The vertical singlet–triplet gap of maleimide, by partitioning

Maleimide, C₄H₃NO₂, is the planar ring NH–C(O)–CH–CH–C(O), numbered 1 to 5 in that order, with O6 on C2 and O7 on C5. The ring atoms lie on a circle in the yz plane, with z pointing from its centre to N1 and numbers increasing from +z towards +y, and outside bonds are radial. Its bonds, and their symmetric copies, are N1–C2 = 1.40, C2–C3 = 1.50, C3–C4 = 1.35, C2–O6 = 1.21, N–H = 1.01 and C–H = 1.09 Å. Ĥ is the Coulomb Hamiltonian of 8 π electrons (42 more are frozen) in 7 orbitals: π₁² π₂² π₃² π₄² of Hartree–Fock (RHF) in cc-pVDZ, and the 3 virtual π combinations closest to the STO-3G space. Its rounded integrals define a finite-basis problem, not the continuum one. Energies are in mEh, with totals counted from E(RHF) = −357.433 Eh. The Fock levels are π₁ −644 (30% on N1), π₂ −551 (31% each on O6 and O7), π₃ −433 (54% on N1), π₄ −422 (42% each on C3 and C4), π₅ 111 (21% each on C3 and C4), π₆ 313 (30% each on C2 and C5) and π₇ 340 (28% each on C3 and C4). Percentages are uncertified weights of orbitals on atoms and, below, of vectors in excitations i → a of the RHF determinant (only the largest are listed). The active orbitals are then relaxed to minimize the mean energy of the two states below (CASSCF), and keep their names.

Bound G = E(triplet) − E(singlet) between the lowest states of each spin in these orbitals (labels in C₂v), from growing sets of perturbatively selected configurations. Bounds are rounded outwards. Widths are taken from the printed bounds; other table entries, intermediate steps and diagnostics use unrounded values.

As an exception, the bounds on G come from the printed bounds on the two energies. The Ritz bound U is rounded up.

Each set starts from the heaviest configuration in its spin's lowest state, as found by an untimed diagonalization. The kept configurations give a Ritz bound U, with residual r. Replacing Ĥ's block among the others by anything smaller gives a lower bound, as a small Schur complement. Two choices are a flat floor q, and a scaled diagonal U + κ(D − U), with D each configuration's mean energy. The best q and κ are found from that whole block, and proved by Cholesky factorizations. For small r, the scaled bound is usually about U − e₂/κ, where e₂ = Σr²/(D − U) is the second-order correction.

The singlet (254 ¹A₁ states) starts from RHF's occupations. Its largest second-order terms are 7.19 (π₄² → π₅²), 6.79 (π₂ π₃ → π₅ π₆) and 5.49 (π₁ π₂ → π₅ π₆). With a residual norm of 274.77 and q = 243, the flat bound is 123.53 − √(119.47² + 274.77²) ≈ −176.1.
kept | ms | U | ‖r‖ | q | flat bound | e₂ | κ | scaled bound | state that limits κ
1 | 28 | 4.1 | 275 | 243 | −176.1 | 71.5 | 0.33 | −145.4 | 23% π₃ π₄ → π₅²
4 | 25 | −9.1 | 269 | 259 | −183.8 | 65.4 | 0.36 | −150.4 | 27% π₃ π₄ → π₅²
11 | 26 | −31.8 | 238 | 286 | −165.0 | 45.2 | 0.43 | −125.0 | 23% π₃ π₄ → π₅²
29 | 26 | −68.6 | 144 | 428 | −118.3 | 14.0 | 0.51 | −99.9 | 9.7% π₂ π₃ π₄ → π₅² π₇
60 | 32 | −81.0 | 77.1 | 709 | −89.8 | 2.93 | 0.52 | −87.4 | 9.9% π₂² π₄ → π₅² π₆
115 | 44 | −83.7 | 38.2 | 988 | −85.2 | 0.670 | 0.65 | −84.9 | 6.5% π₂² π₄ → π₆ π₇²
With 60 kept, the scaled bound is 3.0 under the uncertified −84.444, and the flat one 5.4. Plain U − e₂ is no bound: with 1 kept it gives −67.4, above that −84.444.

The triplet (300 ³B₂ states) starts from π₄ → π₅. Left outside is a state that is 76% π₃ → π₅, too low for a useful κ. With a residual norm of 278.68 and q = 132, the flat bound is 160.19 − √(28.19² + 278.68²) ≈ −120.0.
kept | ms | U | ‖r‖ | q | flat bound | e₂ | κ | scaled bound | state that limits κ
1 | 20 | 188.4 | 279 | 132 | −120.0 | – | – | – | 76% π₃ → π₅
4 | 33 | 126.3 | 255 | 161 | −116.4 | 65.0 | 0.15 | −64.2 | 83% π₃ → π₅
19 | 33 | 105.8 | 232 | 175 | −119.2 | 44.9 | 0.27 | −25.0 | 82% π₃ → π₅
31 | 36 | 89.5 | 196 | 175 | −105.5 | 32.4 | 0.31 | −4.5 | 79% π₃ → π₅
68 | 42 | 62.0 | 102 | 520 | 35.4 | 6.78 | 0.54 | 48.0 | 14% π₂² → π₅ π₆
141 | 66 | 55.8 | 51.3 | 593 | 50.1 | 1.38 | 0.66 | 53.5 | 5.8% π₁ π₂ π₄² → π₅² π₇²
With 68 kept, the scaled bound is 6.2 under the uncertified 54.220, and the flat one 19. Plain U − e₂ is no bound: with 4 kept it gives 61.3, above that 54.220. Ignoring the signs outside the kept 68, as Gershgorin's discs do, would cut κ from 0.54 to −0.30.

Factorizations show that no other symmetry of either spin in this space falls below its bound. Row by row, with the better lower bound, G lies in [−124.1, 333.8], [−55.1, 276.7], [6.8, 230.8], [64.1, 189.4], [129.0, 149.4] and [137.2, 140.7]. The last is [3.733, 3.829] eV, with a width of 2.5% of the uncertified |G| = 138.7 mEh. In this space the singlet is lower, as row 3 is the first to show.